A spin-1 Coulomb problem with spin–orbit coupling along one axis, in a Zeeman field

In effective atomic units, H = ½p² + 0.4S_yp_z − 0.05S_z − 1/r, with spin-1 matrices S. Enclose E, the lowest level with L_z = m = 0 and even parity under z → −z combined with 2S_z² − 1, in the 3D continuum.

Bounds, including intermediate ones, are rounded outwards (lower ones down, upper ones up), and each ε up to which W ≥ 0 is proved is rounded down. Gaps and percentages come from the printed numbers.

Without the attraction, H₀ has the lowest band ½p² − √((0.4p_z)² + 0.05²). At its minimum the spin makes an angle with the field whose cosine is 0.3125, and the energy is E₀ = −0.4²/2 − 0.05²/0.32 ≈ −0.08781.

Absorbing the coupling into a matrix gauge field costs at most 0.16/2, so the diamagnetic inequality gives E ≥ −0.5 − 0.08 − 0.05 = −0.63. Giving 0.355p² to the attraction puts its lowest level in this sector, n = 1, at −0.5/0.71. Then the band of H₀ − 0.355p² starts at −0.4²/0.58 − 0.29·0.05²/0.32 ≥ −0.2782. Together, E ≥ −0.9825. From above, the trial function e^(−λr) with nℓ, spin = 1s, +1 has ⟨H⟩ = 0.5λ² − λ − 0.05, and λ = 1 gives E ≤ −0.55.

To prove E ≥ ε, show that H − ε has no negative eigenvalue. For a share t of the kinetic energy, write H − ε = [t(p² + λ²)/2 − 1/r] + W. The bracket is diagonal in the Sturmians, which are Coulomb functions with the common exponent λ and ⟨1/r⟩ = 1. Its entries are tλn − 1, with n = radial nodes + ℓ + 1, so only the first few are negative. If W ≥ 0, then W ≥ WP(PWP)⁻¹PW for any projector P (Aronszajn), and with P on a few Sturmians that leaves a finite matrix.

Now P takes all Sturmians with n ≤ N. The upper bound is Rayleigh–Ritz's in the same shells, with its own λ, and both are checked in interval arithmetic.
N | functions | λ | t | lower | upper | gap/binding | seconds, given λ
1 | 2 | 1.1 | 0.66 | −0.648 | −0.550 | 0.19 | 0.009
2 | 5 | 1.1 | 0.63 | −0.6042 | −0.5958 | 0.016 | 0.009
3 | 10 | 1.1 | 0.63 | −0.60146 | −0.60091 | 0.0011 | 0.009
5 | 24 | 1.1 | 0.63 | −0.60130463 | −0.6013030 | 3.2e-6 | 0.01
7 | 44 | 1.1 | 0.63 | −0.6013042583 | −0.6013042545 | 7.4e-9 | 0.01
With E₀ = −0.0878125, the binding energy obeys 0.5134917545 ≤ E₀ − E ≤ 0.5134917583, and relative gaps use its lower end. The earlier lower bounds fall short of the best upper one by 5.6% (diamagnetic inequality) and 74% (shared kinetic energy).

At N = 3 and λ = 1.1, a small t leaves more Sturmians with tλn < 1, and a large t makes W ≥ 0 fail sooner:
t | 1/(tλ) | W ≥ 0 is proved up to ε = | lower
0.06 | 15.2 | −0.1288 | none found
0.2 | 4.55 | −0.2273 | none found
0.3 | 3.03 | −0.3013 | −0.6046
0.63 | 1.44 | −0.6003 | −0.60146
0.81 | 1.12 | −0.9126 | −0.913

The best Ritz function's moments (uncertified), with the first trial's in brackets, are ⟨1/r⟩ ≈ 1.00 (1.00), ⟨r⟩ ≈ 1.49 (1.50), ⟨S_yp_z⟩ ≈ −0.318 (0) and ⟨S_z⟩ ≈ 0.708 (1.00). The weights of ℓ = 0, 1 and 2 are 0.8951, 0.0976 and 0.0069, with the rest at higher ℓ.

Other levels, bounded the same way:
sector | level | lower | upper | level − E ≥ | ≤
m = 0, odd parity | 1 | −0.58059 | −0.58058 | 0.02071 | 0.02073
m = 1, even parity | 1 | −0.21918 | −0.21917 | 0.38212 | 0.38214
m = 1, odd parity | 1 | −0.21015 | −0.21014 | 0.39115 | 0.39117

Varying the Zeeman field:
Zeeman field | E₀ | binding at least | at most
0 | −0.08 | 0.49999 | 0.50001
0.025 | −0.08195 | 0.50427 | 0.50428
0.05 | −0.08781 | 0.51349 | 0.51350
0.1 | −0.11125 | 0.53041 | 0.53042
0.2 | −0.2 | 0.53303 | 0.53304